Closed-walk bounds for the Kitaev model on a bond-depleted honeycomb lattice, K = (2, 3, 3, 3)

Spins 1/2, with their three Pauli matrices Γ, sit on an infinite honeycomb lattice with 1/12 of its bonds removed. Its 2D cell has eight sites (A1, A2, B1 to B4, C1, C2), and C1(0,1) is C1 shifted by (0,1) cells. Each cell's eleven bonds form four symmetry classes:
class 1, K₁ = 2: A1–A2 (making dimers)
class 2, K₂ = 3: B1–B2, B3–B4 (making dimers)
class 3, K₃ = 3: B1–C1(0,1), B2–C2, B3–C1, B4–C2 (making three-site paths)
class 4, K₄ = 3: A1–B1, A1–B3, A2–B2(−1,0), A2–B4(−1,1) (making three-site paths)
A site uses a different Γ for each of its bonds in H = Σ K ΓᵢΓⱼ. Bound the ground-state energy per site, e, without assuming a flux sector.

Bounds are rounded outwards (lower ones down, upper ones up), and any percentage after “over” down. Gaps come from the printed bounds.

Kitaev's mapping turns H into free Majorana fermions with conserved bond signs uᵢⱼ = −uⱼᵢ = ±1. For the best signs, e = −⟨|ε|⟩/2, averaged over the eigenvalues ε of Mᵢⱼ = iKuᵢⱼ. Row sums show |ε| ≤ 9. The moments μₙ = ⟨εⁿ⟩ count closed walks, and odd loops cancel against their reverses. Let w₁, w₂, w₃ be the mean product of iu around these loops, from −1 (π flux) to 1:
w₁: A1–B1–B2–C2–B4–B3, two hexagons a cell
w₂: A1–B1–C1(0,1)–B3(0,1)–B4(0,1)–A2(1,0)–B2–C2–B4–B3, two decagons a cell
w₃: A1–A2–B4(−1,1)–C2(−1,1)–B2(−1,1)–A2(0,1)–A1(0,1)–B3(0,1)–C1(0,1)–B1, one decagon a cell
With ΣK² = 22 at A1, 27 at B1 and 18 at C1,
  μ₂ = 47/2
  μ₄ = 1853/2
  μ₆ = 84245/2 + 2187w₁
  μ₈ = 4099205/2 + 274104w₁
  μ₁₀ = 207748457/2 + 23710725w₁ + 295245w₂ + 65610w₃

Cauchy–Schwarz gives e ≥ −√μ₂/2 ≥ −2.4239. An even polynomial that touches t = |ε| from above at 3 and 7 uses more:
  53361 + 9223t² − 137t⁴ + t⁶ − 42000t = (t − 3)²(t − 7)²(121 + 20t + t²) ≥ 0.
Averaging gives 42000⟨|ε|⟩ ≤ 370587/2 + 2187w₁, which is at most 374961/2, at w₁ = 1. So e ≥ −124987/56000 > −2.2320.

For a trial sector, take u = 1 along each bond as listed. Then w₁ = 1, w₂ = 1 and w₃ = 1, and this sector has μ₄ = 1853/2 and μ₆ = 88619/2. Hölder's inequality gives e ≤ −√(μ₂³/μ₄)/2 ≤ −1.8713, and polynomials under |ε| of degree 8, 12, 16, 20 and 60 give −2.0741, −2.1161, −2.1359, −2.1471 and −2.1677. An uncertified band sum is −2.1690.

Any even polynomial above |ε| on [0, 9] bounds e from below once every loop is given its worst flux. A linear program picks one of each degree, and Sturm's theorem checks it. The last two columns describe the uncertified optimum, and like the gap they use the loop relations.
degree | loop types | e ≥ | with loop relations | relative gap to −2.1677 | touches at t | w₁, w₂, w₃
2 | 0 | −2.4239 | −2.4239 | 12% | 4.8 | –
4 | 0 | −2.3091 | −2.3091 | 6.5% | 4.1, 9.0 | –
6 | 1 | −2.2314 | −2.2314 | 2.9% | 3.1, 7.1 | 1
8 | 1 | −2.2171 | −2.2171 | 2.3% | 2.8, 6.7, 9.0 | 1
10 | 3 | −2.1952 | −2.1952 | 1.3% | 2.2, 5.2, 7.6 | 1, 1, 1
12 | 4 | −2.1901 | −2.1894 | 1.0% | 2.0, 4.9, 7.4, 9.0 | 1, 1, 1
14 | 9 | −2.1828 | −2.1814 | 0.63% | 1.6, 4.3, 6.6, 7.8 | 1, 1, 1
16 | 14 | −2.1822 | −2.1792 | 0.53% | 1.5, 4.1, 6.3, 7.7, 9.0 | 1, 1, 1
18 | 31 | −2.1817 | −2.1756 | 0.36% | 1.3, 3.7, 5.4, 7.1, 7.9 | 1, 1, 1
20 | 53 | −2.1817 | −2.1746 | 0.32% | 1.3, 3.6, 5.2, 7.0, 7.9, 9.0 | 1, 1, 1
The 1932 loop relations at degree 20 are among the linear inequalities that follow when two loops' signs fix that of a third.

The best lower bound is the table's entry for degree 20 with loop relations, from a separate polynomial that isn't printed. So −2.1746 ≤ e ≤ −2.1677. At degree 20 with the loop relations, w₁ ≤ 0.73 would force e ≥ −2.1675, so over 86% of those hexagons have zero flux; and w₂ ≤ 0.59 would force e ≥ −2.1676, so over 79% of those decagons have zero flux; and w₃ ≤ −0.55 would force e ≥ −2.1676, so over 22% of those decagons have zero flux. The 0.0069 between the bounds is too wide for this energy argument to fix the sign of w₃.